Moment hierarchy for the spin-1/2 XYZ model in a field on a modulated honeycomb lattice, J = (1, 0.4, 0.2), η = 0.8, Δ = −0.3, h = 0.3

Spins 1/2 with Pauli matrices X, Y, Z sit on an infinite honeycomb lattice with a periodic pattern of couplings. Its 2D cell has eight sites (A1 to A6, B1, B2), and B1(−1,1) is B1 shifted by (−1,1) cells. Each cell's twelve bonds form three symmetry classes:
class 1, J₁ = 1: A1–A3, A2–A4, A5–A6 (making dimers)
class 2, J₂ = 0.4: A1–A2, A3–A6, A4–A5 (making dimers)
class 3, J₃ = 0.2: A1–B2, A2–B1, A3–B1(−1,1), A4–B2(0,−1), A5–B1(−1,0), A6–B2(−1,0) (making three-arm stars)
H = Σ J (XᵢXⱼ + η YᵢYⱼ + Δ ZᵢZⱼ) − h Σ Zᵢ counts each bond once, with η = 0.8, Δ = −0.3 and h = 0.3. Bound the ground-state energy per site, e.

Bounds and proved ranges are rounded outwards (lower ends down, upper ends up), and the levels in the term-by-term sum down. Gaps and percentages come from the printed numbers.

Let x₁, x₂, x₃ be the means of ⟨XX⟩ over each class, y₁, y₂, y₃ those of ⟨YY⟩ over each class, z₁, z₂, z₃ those of ⟨ZZ⟩ over each class and m(A), m(B) those of ⟨Z⟩ over each letter's sites. Then e = 0.375 x₁ + 0.15 x₂ + 0.15 x₃ + 0.3 y₁ + 0.12 y₂ + 0.12 y₃ − 0.1125 z₁ − 0.045 z₂ − 0.045 z₃ − 0.225 m(A) − 0.075 m(B). Let each bond take the field 0.1875 |J| from an A site and 0.5 |J| from a B site. One bond splits into blocks with ZZ = −1 and 1, with levels −1.5, 2.1, −0.725, 0.125 in class 1; −0.6, 0.84, −0.29, 0.05 in class 2; 0.06 ± √(0.36² + 0.0625²), −0.06 ± √(0.04² + 0.1375²) in class 3. Term by term, e ≥ −(3/8) × 1.5 − (3/8) × 0.6 − (3/4) × 0.3054 > −1.0166.

Any state bounds e from above. These repeat a unit along the given cell vectors, perhaps with commuting or disjoint gates on top, so that interval arithmetic can evaluate them on the infinite lattice.
optimized unit | repeated by | e ≤
eight unentangled spins | (1,0) (0,1) | −0.7277
eight spins with 12 commuting gates exp(−iθSᶻSᶻ), one a bond, in local axes | (1,0) (0,1) | −0.7616
one 16-site cluster | (1,0) (1,−2) | −0.7654
one 8-site cluster joined by two 4-site gates | (1,0) (0,1) | −0.7670

The matrix ⟨P†Q⟩ over any list of operators is positive semidefinite in every state. A ground state averaged over symmetries keeps its energy, so entries can be equated under translations and 6 point operations, and many vanish or coincide by spin symmetries and time reversal. Optimizing over the remaining entries, or moments, is a semidefinite program, whose dual certificate is verified in interval arithmetic. Lists are centred on A1 and B1, with 1 included, and reach is the sum of an operator's sites' distances from the centre, in bonds. For example, with A1, A3, A2, B2 as sites 0 to 3, the matrix's real part includes
P \ Q | X₀ | X₁ | X₂ | iZ₀Y₂ | iZ₀Y₃
X₀ | 1 | x₁ | x₂ | y₂ | y₃
X₁ | x₁ | 1 | ⟨X₁X₂⟩ | 0 | 0
X₂ | x₂ | ⟨X₁X₂⟩ | 1 | −z₂ | 0
iZ₀Y₂ | y₂ | 0 | −z₂ | 1 | ⟨Y₂Y₃⟩
iZ₀Y₃ | y₃ | 0 | 0 | ⟨Y₂Y₃⟩ | 1

rung | operators added (how many at each centre) | moments | e ≥ | relative gap to −0.7670 | seconds
1 | X, Y, Z to reach 1 (12+12); H's own bond strings to reach 1 (9+9) | 43 | −0.8204 | 7.0% | <0.1
2 | X, Y, Z to reach 2 (30+30) | 136 | −0.8203 | 6.9% | <0.1
3 | other Pauli strings on bonds to reach 1 (18+18) | 208 | −0.7905 | 3.1% | <0.1
4 | products of spins two steps apart to reach 2 (81+81) | 752 | −0.7782 | 1.5% | 0.4
5 | three-spin products to reach 2 (81+81) | 752 | −0.7767 | 1.3% | 0.4
6 | X, Y, Z to reach 3 (57+57); H's own bond strings to reach 3 (27+27); other Pauli strings on bonds to reach 3 (54+54) | 3180 | −0.7723 | 0.69% | 8
Three-spin products live on connected triples.

Starting from rung 5's −0.7767, each group of operators is either dropped or extended by one shell, and the extensions' gains were used to choose rung 6:
operators | e ≥ if dropped | next reach (how many) | moments | e ≥ if extended
X, Y, Z | −0.7768 | 3 (57+57) | 2025 | −0.7739
H's own bond strings | −0.7767 | 3 (27+27) | 1463 | −0.7758
other Pauli strings on bonds | −0.7767 | 3 (54+54) | 1776 | −0.7747
products of spins two steps apart | −0.7805 | not run | – | –
three-spin products | −0.7782 | not run | – | –
Dropping products of spins two steps apart costs most, 0.0038 or 39% of that rung's gap. Of the extensions that were run, that of X, Y, Z gains most, 0.0028 or 29% of that rung's gap. Adding other Pauli strings on bonds gained 0.0298 at first, but none of that is lost by dropping them now.

Rung 6 raises the −1.0166 found by hand to −0.7723, with a separate certificate that isn't printed. So −0.7723 ≤ e ≤ −0.7670, which is 0.0393 to 0.0446 below the unentangled state's −0.7277. Diagonalizing 16 sites with periods (1,0) (1,−2) gives an uncertified −0.7685. Minimizing and maximizing a mean under rung 5 and e ≤ −0.7670 bounds it too.
symmetry-averaged mean | rung 6, uncertified | best trial state | proved range
x₁ | −0.902 | −0.910 | −0.978 to −0.753
x₂ | −0.758 | −0.786 | −0.895 to −0.502
x₃ | −0.697 | −0.732 | not run
y₁ | −0.463 | −0.411 | not run
y₂ | −0.165 | −0.133 | not run
y₃ | −0.119 | −0.070 | not run
z₁ | −0.369 | −0.325 | not run
z₂ | −0.053 | −0.039 | not run
z₃ | 0.043 | 0.064 | not run
m(A) | 0.188 | 0.201 | not run
m(B) | 0.564 | 0.541 | 0.268 to 0.816
XX on A1–A4 (2 steps) | 0.749 | not run | 0.488 to 0.889
XX on A1–B1 (2 steps) | 0.685 | not run | 0.355 to 0.861
XX on A1–A5 (3 steps) | −0.744 | not run | −0.895 to −0.459
XX on A1–A5(1,0) (3 steps) | −0.734 | not run | not run
XX on A1–A4(1,0) (4 steps) | 0.750 | not run | not run

At other values of h, rung 5 and a state with commuting gates, its repeating unit and angles chosen afresh for each row, give these bounds, beside some of the rung's uncertified means:
h | e ≥ | e ≤ | relative gap | m(A) | m(B) | XX on A1–A4
0.1 | −0.7355 | −0.7228 | 1.8% | 0.06 | 0.25 | 0.74
0.5 | −0.8493 | −0.8369 | 1.5% | 0.36 | 0.75 | 0.70
0.7 | −0.9596 | −0.9505 | 0.96% | 0.58 | 0.87 | 0.59
1.1 | −1.3073 | −1.3060 | 0.10% | 0.99 | 1.00 | 0.05